Order of two Bloch levels at M in a simple cubic lattice with space group Pn3̄m

A particle in the infinite continuum has H = −∇² + V, with

V = −0.2 C₁ − 0.8 C₂
C₁ = cos(x + y) − cos(x − y) + cyclic
C₂ = cos x cos y cos z

Lengths are in units of a/2π and energies of (2πħ/a)²/2m, for a cube of side a. Reciprocal vectors G = (h, j, l) have integer entries, and |G|² = h² + j² + l².

At Bloch vector k = (1/2, 1/2, 0), sector A is even under (x, y, z) → (−y + π, −x + π, z), (y, x, z) and (y + π, x + π, −z). Sector B is even under (y, x, z), and odd under (−y + π, −x + π, z) and (x + π, y + π, −z). Bound their lowest levels, E_A and E_B, and Δ = E_B − E_A. “+ cyclic” adds the two images, under x → y → z → x, of all the terms before it in its sum.

Bounds are rounded outwards (lower ones down, upper ones up). Percentages, and bounds on Δ for this V, come from the printed numbers.

Term by term V ≥ −(0.2×6 + 0.8×1) = −2, and subdividing the cell proves V ≥ v = −0.801.

Sector A has symmetrized waves of kinetic energy 0.5, 1.5, 1.5, …, of which 14 are needed.

function | kinetic energy t | mean square
f₁ = cos(x/2 − y/2) | 0.5 | 1/2
f₂ = sin(x/2 + y/2) sin z | 1.5 | 1/4
f₃ = cos(x/2 − y/2) cos z | 1.5 | 1/4
f₄ = cos(3x/2 + y/2) + cos(x/2 + 3y/2) | 2.5 | 1
f₅ = cos(3x/2 + y/2) cos z + cos(x/2 + 3y/2) cos z | 3.5 | 1/2
f₆ = sin(3x/2 − y/2) sin z − sin(x/2 − 3y/2) sin z | 3.5 | 1/2
f₇ = cos(3x/2 − 3y/2) | 4.5 | 1/2
f₈ = sin(x/2 + y/2) sin 2z | 4.5 | 1/4
f₉ = cos(x/2 − y/2) cos 2z | 4.5 | 1/4
f₁₀ = sin(3x/2 + 3y/2) sin z | 5.5 | 1/4
f₁₁ = cos(3x/2 − 3y/2) cos z | 5.5 | 1/4
f₁₂ = cos(3x/2 + y/2) cos 2z + cos(x/2 + 3y/2) cos 2z | 6.5 | 1/2
f₁₃ = sin(3x/2 − y/2) sin 2z − sin(x/2 − 3y/2) sin 2z | 6.5 | 1/2
f₁₄ = sin(3x/2 + 3y/2) sin 2z | 8.5 | 1/4

C₁f₁ = −(1/2) f₁ − 2 f₂ + (1/2) f₄ − f₆ − (1/2) f₇
C₂f₁ = (1/4) f₃ + (1/4) f₅ + (1/4) f₁₁
Vf₁ = 0.1 f₁ + 0.4 f₂ − 0.2 f₃ − 0.1 f₄ − 0.2 f₅ + 0.2 f₆ + 0.1 f₇ − 0.2 f₁₁
C₁f₂ = −f₁ − (1/2) f₂ + (1/2) f₄ − (1/2) f₆ + f₉ + (1/2) f₁₀ − (1/2) f₁₂
C₂f₂ = −(1/8) f₈ + (1/8) f₁₃ + (1/8) f₁₄
Vf₂ = 0.2 f₁ + 0.1 f₂ − 0.1 f₄ + 0.1 f₆ + 0.1 f₈ − 0.2 f₉ − 0.1 f₁₀ + 0.1 f₁₂ − 0.1 f₁₃ − 0.1 f₁₄

So f₁ has energy θ = 0.5 + 0.1 = 0.6, and squared couplings (after normalization) w₂ = 0.4²/2 = 0.08, w₃ = 0.2²/2 = 0.02, w₄ = 0.1²×2 = 0.02, w₅ = 0.2² = 0.04, w₆ = 0.2² = 0.04, w₇ = 0.1² = 0.01 and w₁₁ = 0.2²/2 = 0.02. Orthogonal to f₁ and f₂, H ≥ t + v ≥ 1.5 − 0.801 = 0.699. So E = 0.415 is a lower bound if the Schur complement of H − E on f₁ and f₂ is nonnegative. Each other function lowers that by at most the product of its couplings over t + v − E, which leaves 1/2 × [[a, b], [b, c]], with
a = 0.185 − 0.02/0.284 − 0.02/1.284 − 0.08/2.284 − 0.01/3.284 − 0.02/4.284 ≥ 0.0562
c = 0.5925 − 0.02/1.284 − 0.01/2.284 − 0.025/3.284 − 0.005/4.284 − 0.02/5.284 − 0.005/7.284 ≥ 0.5592
|b| = |0.2 − 0.02/1.284 − 0.02/2.284| ≤ 0.1757
As a > 0 and ac ≥ b², E_A ≥ 0.415. From above, f₁ + u f₂ has energy (0.6 + 0.4 u + 0.8 u²)/(1 + 0.5 u²), and u = −0.37 gives E_A ≤ 0.526.

Sector B starts at t = 0.5, 1.5, 2.5, …, of which eleven are needed.

function | t | mean square
g₁ = cos(x/2 + y/2) | 0.5 | 1/2
g₂ = cos(x/2 + y/2) cos z | 1.5 | 1/4
g₃ = cos(3x/2 − y/2) + cos(x/2 − 3y/2) | 2.5 | 1
g₄ = sin(3x/2 + y/2) sin z + sin(x/2 + 3y/2) sin z | 3.5 | 1/2
g₅ = cos(3x/2 − y/2) cos z + cos(x/2 − 3y/2) cos z | 3.5 | 1/2
g₆ = cos(3x/2 + 3y/2) | 4.5 | 1/2
g₇ = cos(x/2 + y/2) cos 2z | 4.5 | 1/4
g₈ = cos(3x/2 + 3y/2) cos z | 5.5 | 1/4
g₉ = sin(3x/2 + y/2) sin 2z + sin(x/2 + 3y/2) sin 2z | 6.5 | 1/2
g₁₀ = cos(3x/2 − y/2) cos 2z + cos(x/2 − 3y/2) cos 2z | 6.5 | 1/2
g₁₁ = cos(3x/2 + 3y/2) cos 2z | 8.5 | 1/4

C₁g₁ = (1/2) g₁ − (1/2) g₃ − g₄ + (1/2) g₆
C₂g₁ = (1/4) g₂ + (1/4) g₅ + (1/4) g₈
Vg₁ = −0.1 g₁ − 0.2 g₂ + 0.1 g₃ + 0.2 g₄ − 0.2 g₅ − 0.1 g₆ − 0.2 g₈
C₁g₂ = (1/2) g₂ − (1/2) g₅ + (1/2) g₈ − (1/2) g₉
C₂g₂ = (1/8) g₁ + (1/8) g₃ + (1/8) g₆ + (1/8) g₇ + (1/8) g₁₀ + (1/8) g₁₁
Vg₂ = −0.1 g₁ − 0.1 g₂ − 0.1 g₃ + 0.1 g₅ − 0.1 g₆ − 0.1 g₇ − 0.1 g₈ + 0.1 g₉ − 0.1 g₁₀ − 0.1 g₁₁

Here θ = 0.5 − 0.1 = 0.4, and w₂ = 0.2²/2 = 0.02, w₃ = 0.1²×2 = 0.02, w₄ = 0.2² = 0.04, w₅ = 0.2² = 0.04, w₆ = 0.1² = 0.01 and w₈ = 0.2²/2 = 0.02. Keeping g₁ and g₂, with E = 0.33 below 2.5 − 0.801:
a = 0.07 − 0.02/1.369 − 0.08/2.369 − 0.01/3.369 − 0.02/4.369 ≥ 0.014
c = 0.535 − 0.02/1.369 − 0.01/2.369 − 0.015/3.369 − 0.005/4.369 − 0.02/5.369 − 0.005/7.369 ≥ 0.5061
|b| = |−0.1 + 0.02/1.369 + 0.02/2.369 − 0.01/3.369 − 0.01/4.369| ≤ 0.0823
As a > 0 and ac ≥ b², E_B ≥ 0.33. From above, g₁ + u g₂ has energy (0.4 − 0.2 u + 0.7 u²)/(1 + 0.5 u²), and u = 0.2 gives E_B ≤ 0.381.

So far −0.196 ≤ Δ ≤ −0.034, which already puts B lower. Now let P project on a sector's n functions of least kinetic energy, listed above or not. Ritz's upper bound ignores the rest. Schur's lower bound keeps the couplings to them, but lowers V to −0.801 among them. Aronszajn's lowers W = V + 0.801 ≥ 0 to WP(PWP)⁻¹PW, and also bounds the second level, which Temple's inequality needs.

sector | n | Ritz (upper) | Schur | Aronszajn | Temple | (upper − best lower)/splitting | time
A | 1 | 0.60 | 0.29 | 0.35 | −1.73 | 195% | 4 ms
A | 3 | 0.509 | 0.459 | 0.463 | 0.380 | 36% | 4 ms
A | 9 | 0.4782 | 0.4730 | 0.4731 | 0.4547 | 4.0% | 4 ms
A | 23 | 0.473885 | 0.473826 | 0.473827 | 0.473306 | 0.045% | 5 ms
A | 55 | 0.47383116 | 0.47383109 | 0.47383109 | 0.47383011 | 5.5×10⁻⁵% | 9 ms
B | 1 | 0.400 | 0.295 | 0.307 | −0.013 | 72% | 5 ms
B | 3 | 0.374 | 0.336 | 0.338 | 0.266 | 28% | 4 ms
B | 7 | 0.3503 | 0.3445 | 0.3446 | 0.3245 | 4.4% | 5 ms
B | 18 | 0.345487 | 0.345428 | 0.345429 | 0.344895 | 0.045% | 6 ms
B | 41 | 0.34543263 | 0.34543256 | 0.34543256 | 0.34543141 | 5.5×10⁻⁵% | 7 ms

Hence −0.12839860 ≤ Δ ≤ −0.12839846, and B is lower. Among all the levels at this k (uncertified), E_A is shared by bands 3 and 4 and E_B is shared by bands 1 and 2.

First-order perturbation theory gives Δ = −0.2. Second order gives 0.6 − 0.1/1 − 0.02/2 − 0.08/3 − 0.01/4 − 0.02/5 ≈ 0.4568 for A, which is provably too low, by about 13% of |Δ|. For B it gives 0.4 − 0.02/1 − 0.02/2 − 0.08/3 − 0.01/4 − 0.02/5 ≈ 0.3368, which is provably too low, by about 6.7% of |Δ|.

By Hellmann–Feynman, ⟨C⟩ is a level's slope in that term's amplitude. The means in the converged states are uncertified, and the last column is proved.

term | mean in f₁ | in state A | in g₁ | in state B | Δ without the term
C₁ | −1/2 | 0.28 | 1/2 | 0.69 | [−0.000001, 0.000001]
C₂ | 0 | 0.09 | 0 | 0.08 | [−0.135, −0.134]